Keeping one direction of a positive remainder for a quadratic-plus-sextic potential in two dimensions

(a) A particle in two dimensions has H = −∇² + V with V = 9r⁶ − r²/4 (ħ²/2m = 1). E₀ is its lowest energy. Compare V with a solvable potential, then improve that bound by the Cauchy–Schwarz inequality.
(b) As in (a), with V = 9r⁶ − r².
(c) As in (a), with V = 9r⁶ − 9r².

Bounds are rounded outwards (lower ones down, upper ones up). Percentages come from the rounded numbers as printed.

(a) The ground state has no node, so work among radial states. Here ∇²ψ = ψ″ + ψ′/r, with weight r.

With the harmonic potential V₀ = 81r²/4, H₀ has levels eₙ = (9/2)(4n + 2). It has φ = e^(−9r²/4) at energy e₀ = 9 and a gap Δ = 18 above it. The remainder P = V − V₀ + 12 is nonnegative,
  V − V₀ + 12 = 9r⁶ − 41r²/2 + 12 = 9r²(r² − 5/6)² + 15(r² − 107/120)² + 71/960 ≥ 0
and dropping it gives E₀ ≥ 9 − 12 = −3.

Keep instead P ≥ |Pφ⟩⟨Pφ|/⟨P⟩ and H₀ ≥ e₀ + Δ(1 − |φ⟩⟨φ|). Their sum exceeds e₀ by at least the lower eigenvalue δ of a 2 × 2 matrix on the span of φ and Pφ, with trace Δ + ⟨P²⟩/⟨P⟩ and determinant Δ⟨P⟩. Averaging over the normalized φ², ⟨rⁿ⁺²⟩/⟨rⁿ⟩ = (n + 2)/9, so ⟨r²⟩ = 2/9, ⟨r⁴⟩ = 8/81, ⟨r⁶⟩ = 16/243, ⟨r⁸⟩ = 128/2187 and ⟨r¹²⟩ = 5120/59049. Then
  ⟨P⟩ = ⟨9r⁶ − 41r²/2 + 12⟩ = 16/27 − 41/9 + 12 = 217/27
  ⟨P²⟩ = ⟨81r¹² − 369r⁸ + 216r⁶ + 1681r⁴/4 − 492r² + 144⟩ = 5120/729 − 5248/243 + 128/9 + 3362/81 − 328/3 + 144 = 55274/729
  trace = 18 + (55274/729)/(217/27) = 160736/5859 and determinant = 434/3
so E₀ ≥ −3 + δ = −3 + 80368/5859 − √((80368/5859)² − 434/3) > 4.12. From above, φ itself gives E₀ ≤ −3 + 217/27 = 136/27 < 5.04.

Take ψ = (1 + 3r²)φ with φ = e^(−3r²), so that ψ′/φ = −18r³. Averaging over the normalized φ², ⟨rⁿ⁺²⟩/⟨rⁿ⟩ = (n + 2)/12, so ⟨r²⟩ = 1/6, ⟨r⁴⟩ = 1/18, ⟨r⁶⟩ = 1/36, ⟨r⁸⟩ = 1/54 and ⟨r¹⁰⟩ = 5/324. Then
  norm = ⟨9r⁴ + 6r² + 1⟩ = 1/2 + 1 + 1 = 5/2
  kinetic = ⟨324r⁶⟩ = 9
  potential = ⟨81r¹⁰ + 54r⁸ + 27r⁶/4 − 3r⁴/2 − r²/4⟩ = 5/4 + 1 + 3/16 − 1/12 − 1/24 = 37/16
and E₀ ≤ (9 + 37/16)/(5/2) = 181/40 < 4.53.

So 4.12 ≤ E₀ ≤ 4.53, a gap of 9.2% of the zero-point energy (4.46). Numerically (uncertified) E₀ ≈ 4.442. On the same scale the lower bounds −3.00 and 4.12 miss it by 167% and 7.2%, and the upper bounds 5.04 and 4.53 by 13% and 2.0%. The projection recovers 96% of what dropping P lost.

(b) With the harmonic potential V₀ = 16r², H₀ has levels eₙ = 4(4n + 2). It has φ = e^(−2r²) at energy e₀ = 8 and a gap Δ = 16 above it. The remainder P = V − V₀ + 9 is nonnegative,
  V − V₀ + 9 = 9r⁶ − 17r² + 9 = (r² − 4/5)²(9r² + 239/20) + (49/20)(r² − 26/35)² ≥ 0
and dropping it gives E₀ ≥ 8 − 9 = −1.

Averaging over the normalized φ², ⟨rⁿ⁺²⟩/⟨rⁿ⟩ = (n + 2)/8, so ⟨r²⟩ = 1/4, ⟨r⁴⟩ = 1/8, ⟨r⁶⟩ = 3/32, ⟨r⁸⟩ = 3/32 and ⟨r¹²⟩ = 45/256. Then
  ⟨P⟩ = ⟨9r⁶ − 17r² + 9⟩ = 27/32 − 17/4 + 9 = 179/32
  ⟨P²⟩ = ⟨81r¹² − 306r⁸ + 162r⁶ + 289r⁴ − 306r² + 81⟩ = 3645/256 − 459/16 + 243/16 + 289/8 − 153/2 + 81 = 10589/256
  trace = 16 + (10589/256)/(179/32) = 33501/1432 and determinant = 179/2
so E₀ ≥ −1 + δ = −1 + 33501/2864 − √((33501/2864)² − 179/2) > 3.81. From above, φ itself gives E₀ ≤ −1 + 179/32 = 147/32 < 4.60.

Take ψ = (1 + 2r²)φ with φ = e^(−5r²/2), so that ψ′/φ = −10r³ − r. Averaging over the normalized φ², ⟨rⁿ⁺²⟩/⟨rⁿ⟩ = (n + 2)/10, so ⟨r²⟩ = 1/5, ⟨r⁴⟩ = 2/25, ⟨r⁶⟩ = 6/125, ⟨r⁸⟩ = 24/625 and ⟨r¹⁰⟩ = 24/625. Then
  norm = ⟨4r⁴ + 4r² + 1⟩ = 8/25 + 4/5 + 1 = 53/25
  kinetic = ⟨100r⁶ + 20r⁴ + r²⟩ = 24/5 + 8/5 + 1/5 = 33/5
  potential = ⟨36r¹⁰ + 36r⁸ + 5r⁶ − 4r⁴ − r²⟩ = 864/625 + 864/625 + 6/25 − 8/25 − 1/5 = 1553/625
and E₀ ≤ (33/5 + 1553/625)/(53/25) = 5678/1325 < 4.29.

So 3.81 ≤ E₀ ≤ 4.29, a gap of 11% of the zero-point energy (4.33). Numerically (uncertified) E₀ ≈ 4.206. On the same scale the lower bounds −1.00 and 3.81 miss it by 120% and 9.1%, and the upper bounds 4.60 and 4.29 by 9.1% and 1.9%. The projection recovers 92% of what dropping P lost.

(c) With the harmonic potential V₀ = 16r², H₀ has levels eₙ = 4(4n + 2). It has φ = e^(−2r²) at energy e₀ = 8 and a gap Δ = 16 above it. The remainder P = V − V₀ + 129/8 is nonnegative,
  V − V₀ + 129/8 = 9r⁶ − 25r² + 129/8 = (r² − 1)²(9r² + 10) + 8(r² − 7/8)² ≥ 0
and dropping it gives E₀ ≥ 8 − 129/8 = −65/8.

Averaging over the normalized φ², ⟨rⁿ⁺²⟩/⟨rⁿ⟩ = (n + 2)/8, so ⟨r²⟩ = 1/4, ⟨r⁴⟩ = 1/8, ⟨r⁶⟩ = 3/32, ⟨r⁸⟩ = 3/32 and ⟨r¹²⟩ = 45/256. Then
  ⟨P⟩ = ⟨9r⁶ − 25r² + 129/8⟩ = 27/32 − 25/4 + 129/8 = 343/32
  ⟨P²⟩ = ⟨81r¹² − 450r⁸ + 1161r⁶/4 + 625r⁴ − 3225r²/4 + 16641/64⟩ = 3645/256 − 675/16 + 3483/128 + 625/8 − 3225/16 + 16641/64 = 34775/256
  trace = 16 + (34775/256)/(343/32) = 78679/2744 and determinant = 343/2
so E₀ ≥ −65/8 + δ = −65/8 + 78679/5488 − √((78679/5488)² − 343/2) > 0.37. From above, φ itself gives E₀ ≤ −65/8 + 343/32 = 83/32 < 2.60.

Take ψ = (1 + 3r²)φ with φ = e^(−5r²/2), so that ψ′/φ = r − 15r³. Averaging over the normalized φ², ⟨rⁿ⁺²⟩/⟨rⁿ⟩ = (n + 2)/10, so ⟨r²⟩ = 1/5, ⟨r⁴⟩ = 2/25, ⟨r⁶⟩ = 6/125, ⟨r⁸⟩ = 24/625 and ⟨r¹⁰⟩ = 24/625. Then
  norm = ⟨9r⁴ + 6r² + 1⟩ = 18/25 + 6/5 + 1 = 73/25
  kinetic = ⟨225r⁶ − 30r⁴ + r²⟩ = 54/5 − 12/5 + 1/5 = 43/5
  potential = ⟨81r¹⁰ + 54r⁸ − 72r⁶ − 54r⁴ − 9r²⟩ = 1944/625 + 1296/625 − 432/125 − 108/25 − 9/5 = −549/125
and E₀ ≤ (43/5 − 549/125)/(73/25) = 526/365 < 1.45.

So 0.37 ≤ E₀ ≤ 1.45, a gap of 23% of the zero-point energy (4.77). Numerically (uncertified) E₀ ≈ 1.309. On the same scale the lower bounds −8.13 and 0.37 miss it by 198% and 20%, and the upper bounds 2.60 and 1.45 by 27% and 3.0%. The projection recovers 90% of what dropping P lost.